Bounds on the spin states of a linear bridge between formally t₂g¹ and t₂g³ ions

The cluster has eight orbitals and eight electrons, with model parameters in eV:
- ion A: orbitals xz, yz and xy at ε = 3.5, with xz raised by 0.3; U = 3, J = 0.5
- ligand L: orbitals x and y at ε = 0; no interaction
- ion B: orbitals xz, yz and xy at ε = −2, with xz raised by 0.3; U = 3, J = 0.5
Each atom has Σ εᵢnᵢ + U Σ nᵢ↑nᵢ↓, plus Kanamori's (U − 5J/2)nᵢnⱼ − 2J Sᵢ·Sⱼ + J(c†ᵢ↑c†ᵢ↓cⱼ↓cⱼ↑ + h.c.) for each pair of its orbitals. The hopping −t Σσ (c†ᵢσ cⱼσ + h.c.) has t = 0.9 for A(xz)–L(x), A(yz)–L(y), B(xz)–L(x) and B(yz)–L(y).

E(S) is this finite model's lowest energy with total spin S, measured from 2.3 eV, the rounded minimum without hopping. Which spin is lowest, and how much of the Hilbert space does a proof need?

Bounds are rounded outwards (lower ones down, upper ones up, after a tiny safety margin that can shift even round values). Unless stated otherwise, differences and percentages come from the printed numbers.

Write n(s) for an atom with n electrons and spin s. The atomic multiplets used below are
- A: 1(1/2) at 3.5; 2(1) at 8.5 and 8.8; 2(0) at 9.5 and 9.8
- L: 0 for any filling
- B: 2(1) at −2.5 and −2.2; 3(3/2) at −1.2; 3(1/2) at 0.3; 4(1) at 3.8 and 4.1

Sort the states of spin S into classes by the multiplet on each atom. If a state's parts have lengths xₖ, then ⟨H⟩ ≥ Σ fₖxₖ² − 2Σ τₖₗxₖxₗ, where fₖ is class k's atomic energy and τₖₗ, for l < k, is the norm of the hopping between two classes. So this comparison matrix's lowest eigenvalue bounds E(S) from below. H also conserves the parity of the electron count in each of {A(xz), L(x), B(xz)}, {A(yz), L(y), B(yz)}, A(xy) and B(xy), so each parity sector can have its own matrix, and E(S) is at least the least of their bounds. Numerically a lowest state lies in (odd, odd, odd, odd) for S = 1 and 2. There the matrix has 168 classes for S = 1 and 93 classes for S = 2, of which the table lists the main ones.

class | A L B | f | τ to earlier rows, S = 1 | τ to earlier rows, S = 2 | x² at the bound, S = 2 | true weight
1 | 1(1/2) 4(0) 3(3/2) | 0 | – | – | 0.825 | 0.853
2 | 1(1/2) 4(0) 3(1/2) | 1.5 | – | no such state | – | –
3 | 2(1) 4(0) 2(1) | 8.5 − 2.2 − 2.3 = 4 | – | – | 0.003 | 0.001
4 | 2(1) 4(0) 2(1) | 8.8 − 2.5 − 2.3 = 4 | – | – | 0.003 | 0.001
5 | 1(1/2) 3(1/2) 4(1) | 5 | 0.900 to 1, 0.900 to 2 | 0.900 to 1 | 0.024 | 0.025
6 | 2(1) 3(1/2) 3(3/2) | 5 | 1.10 to 1, 1.04 to 3 | 1.10 to 1, 1.04 to 3 | 0.047 | 0.039
7 | 1(1/2) 3(1/2) 4(1) | 5.3 | 0.900 to 1, 0.900 to 2 | 0.900 to 1 | 0.022 | 0.022
8 | 2(1) 3(1/2) 3(3/2) | 5.3 | 1.10 to 1, 1.04 to 4 | 1.10 to 1, 1.04 to 4 | 0.042 | 0.035
9 | 2(0) 3(1/2) 3(3/2) | 6 | 0.636 to 1 | 0.636 to 1 | 0.010 | 0.009
10 | 2(0) 3(1/2) 3(3/2) | 6.3 | 0.636 to 1 | 0.636 to 1 | 0.009 | 0.008
11 | 2(1) 3(1/2) 3(1/2) | 6.5 | 1.10 to 2, 0.735 to 3 | 0.735 to 3 | 0.0002 | 0.00005
12 | 2(1) 3(1/2) 3(1/2) | 6.8 | 1.10 to 2, 0.735 to 4 | 0.735 to 4 | 0.0002 | 0.00004
13 | 2(1) 2(1) 4(1) | 8.5 + 4.1 − 2.3 = 10.3 | 0.900 to 6, 1.10 to 7, 0.900 to 11 | 0.900 to 6, 0.900 to 7, 0.735 to 11 | 0.001 | 0.0007
14 | 2(1) 2(1) 4(1) | 8.8 + 3.8 − 2.3 = 10.3 | 1.10 to 5, 0.900 to 8, 0.900 to 12 | 0.900 to 5, 0.900 to 8, 0.735 to 12 | 0.001 | 0.0007
the rest | … | … | … | … | 0.013 | 0.006

With their entries unrounded, the whole matrices' lowest eigenvalues are at least −1.0707 and −0.9498. Next, keep all states below a cut in f. Alone they give an upper bound. Keeping their coupling to the rest, whose own block is replaced by floors from its comparison matrix, gives a lower bound. For S = 2 the cuts keep 3, 3, 42, 102 and 408 of 720 states. The last row is a verified diagonalization, and the others took 65 s in all.

method | E(1) | E(2)
classes by charge alone | ≥ −1.3705 | ≥ −1.0227
classes by multiplet | ≥ −2.1752 | ≥ −1.3632
classes by multiplet and parity | ≥ −1.0707 | ≥ −0.9498
cut at 1 eV | [−1.071, 0.001] | [−0.950, 0.001]
cut at 3 eV | [−1.071, 0.001] | [−0.950, 0.001]
cut at 6 eV | [−0.988, −0.696] | [−0.949, −0.701]
cut at 10 eV | [−0.916, −0.803] | [−0.920, −0.805]
cut at 16 eV | [−0.8776, −0.8749] | [−0.8828, −0.8799]
all states | [−0.87709, −0.87708] | [−0.88244, −0.88243]

For S = 2 the multiplet bound in the sector shown misses the last row's upper end by 0.06737 eV, or 7.6% of |E(2)|, which measures the gain from hopping. Making the true state's couplings between classes all negative accounts for 1% of the unrounded slack; that part is interference around loops of classes. Finer classes needn't help: for S = 1 and 2, splitting the charge classes by multiplet lowers the bound. The ground state is a quintet, as the same diagonalization puts the spins not shown at or above 0.359 eV, and the triplet is 5.34 to 5.36 meV higher. Given its upper bound, the rows down to the cut at 16 eV already exclude the other spin shown. Comparing the bounds by multiplet and parity with each other would wrongly favour S = 1.

With every hopping scaled, the bound by multiplet and parity and a Lanczos vector give these brackets.

factor | E(1) | E(2) | width/|E(2)|
0.25 | [−0.05793, −0.05724] | [−0.05755, −0.05726] | 0.51%
0.5 | [−0.239, −0.226] | [−0.2316, −0.2272] | 1.9%
1.5 | [−2.841, −1.883] | [−2.221, −1.904] | 17%
2 | [−5.531, −3.175] | [−4.077, −3.227] | 26%